A particle in a polyomino of 15 squares with four partitions

· A B · C ·
D E F G H I
J K L M N O

A to O are unit squares. Walls of zero thickness stand between A and B, between E and F, between G and M and between J and K. Bound the lowest eigenvalue λ of the continuum −∇² in the lettered region, with ψ = 0 on its walls. Where is the coarse lower bound's slack?

Bounds are rounded outwards (lower ones down, upper ones up). Gaps come from the printed bounds.

Enlarging the region lowers λ, so the enclosing 6×3 box gives λ ≥ π²(1/36 + 1/9) ≥ 1.370. Rounding it into a disc of the same area 15 also lowers it (Faber–Krahn), so λ ≥ 2.4048²π/15 ≥ 1.211. Along a wall-to-wall chord of length ℓ, the kinetic energy is at least π²/ℓ² per unit probability. Summed over the axis-parallel chords through a point, 1/ℓ² is 1/25 + 1/9 = 34/225 in K, L and N; 1/16 + 1/9 = 25/144 in F and H; 1/25 + 1/4 = 29/100 in O; 1/16 + 1/4 = 5/16 in I; 1/9 + 1/4 = 13/36 in E; 1/4 + 1/4 = 1/2 in D; and no less in A, B, C, G, J and M. So λ ≥ 34π²/225 ≥ 1.491.

The inscribed 2×2 rectangle HINO gives λ ≤ π²/2 ≤ 4.935. A better trial state mixes the normalized ground states of four rectangles, each extended by zero: u₁ on HINO (2×2, level 4.935), u₂ on KLMNO (5×1, level 10.27), u₃ on FGHI (4×1, level 10.49) and u₄ on CHN (1×3, level 10.97). Where they overlap, (∫uᵢuⱼ, ∫∇uᵢ·∇uⱼ) is (0.273, 0.784) for u₁u₂; (0.360, 1.12) for u₁u₃; (0.486, 1.74) for u₁u₄; (0.163, 0.244) for u₂u₄; (0.415, 0.712) for u₃u₄. These are rounded to the safe side, and ψ = 20u₁ + 2u₂ + 3u₃ + 3u₄ has ∫ψ² ≥ 554.786 and ∫|∇ψ|² ≤ 2629.884, so λ ≤ 4.741.

Hersch's method gives each shared edge its own number p, and adds p∫ψ² over that edge to the energy on one side and −p∫ψ² on the other, which changes nothing in total. Each square then separates into intervals with these Robin coefficients at their ends (∞ at walls), and λ is at least the lowest square's level. The table gives each interval's two coefficients and its ground state, with rounded constants and coordinates measured within the square, and adds up the exact levels, each rounded down.

square | x ends: ground state | y ends: ground state | level ≥
A | (∞, ∞): sin(πx) | (−2.5, ∞): sinh(2.46(1−y)) | 9.86 − 6.08 = 3.78
B | (∞, ∞): sin(πx) | (−2.5, ∞): sinh(2.46(1−y)) | 9.86 − 6.08 = 3.78
C | (∞, ∞): sin(πx) | (−2.5, ∞): sinh(2.46(1−y)) | 9.86 − 6.08 = 3.78
D | (∞, −1.5): sinh(1.29x) | (2.5, ∞): sin(2.38(1−y)) | −1.66 + 5.66 = 4.00
E | (1.5, ∞): sin(2.17(1−x)) | (−1.1, 2.5): sinh(0.968(1−y) + 0.41) | 4.72 − 0.94 = 3.78
F | (∞, 0.1): sin(1.63x) | (−0.1, 2.5): sin(1.07(1−y) + 0.41) | 2.66 + 1.15 = 3.81
G | (−0.1, −2.4): cosh(2.44x − 0.041) | (∞, ∞): sin(πy) | −5.96 + 9.86 = 3.90
H | (2.4, 0.7): sin(1.47x + 0.55) | (0.2, 2.5): sin(1.26(1−y) + 0.47) | 2.15 + 1.58 = 3.73
I | (−0.7, ∞): sin(0.921(1−x)) | (0.2, ∞): sin(1.69(1−y)) | 0.84 + 2.85 = 3.69
J | (∞, ∞): sin(πx) | (∞, −2.5): sinh(2.46y) | 9.86 − 6.08 = 3.78
K | (∞, −1.1): sinh(0.553x) | (∞, 1.1): sin(2.06y) | −0.31 + 4.24 = 3.93
L | (1.1, 0.2): cos(1.02x − 0.82) | (∞, 0.1): sin(1.63y) | 1.03 + 2.66 = 3.69
M | (−0.2, −2.4): cosh(2.44x − 0.082) | (∞, ∞): sin(πy) | −5.97 + 9.86 = 3.89
N | (2.4, 0.3): sin(1.30x + 0.50) | (∞, −0.2): sin(1.43y) | 1.69 + 2.05 = 3.74
O | (−0.3, ∞): sin(1.35(1−x)) | (∞, −0.2): sin(1.43y) | 1.82 + 2.05 = 3.87

Hence λ ≥ 3.69, set by I and L. Subdividing tightens this. Each row below uses the optimal p on its grid for the lower bound, and Rayleigh–Ritz with piecewise biquadratic functions for the upper one. Graded parts grow as 1:3:5:… from both ends.

parts per side | numbers p | functions | lower | upper | gap/upper | time
1 | 16 | 32 | 3.76 | 4.24 | 11% | 10 ms
2 equal | 92 | 184 | 3.81 | 4.16 | 8.4% | 30 ms
4 equal | 424 | 848 | 3.93 | 4.12 | 4.6% | 60 ms
8 equal | 1808 | 3616 | 4.005 | 4.100 | 2.3% | 0.2 s
8 graded | 1808 | 3616 | 4.047 | 4.087 | 0.98% | 0.2 s
16 graded | 7456 | 14912 | 4.071 | 4.084 | 0.32% | 1.0 s

The certificate's 3.69 closes 85% of the gap between the chords' 1.491 and the upper bound 4.084.

With undivided squares, the best p makes all 15 levels equal, and their Lagrange multipliers act as probabilities. On the best trial state the 15 inequalities have a total slack of 4.084 − 3.76 ≈ 0.32. The shares, uncertified, are:

square | multiplier | trial probability | slack
H | 39.6% | 37.1% | 54.2%
N | 24.3% | 25.2% | 22.0%
I | 15.7% | 17.9% | 4.8%
O | 13.3% | 15.5% | 0.2%
G | 2.9% | 1.8% | 7.3%
C | 2.1% | 1.4% | 3.3%
M | 1.6% | 1.0% | 7.5%
the other eight together | 0.5% | 0.1% | 0.7%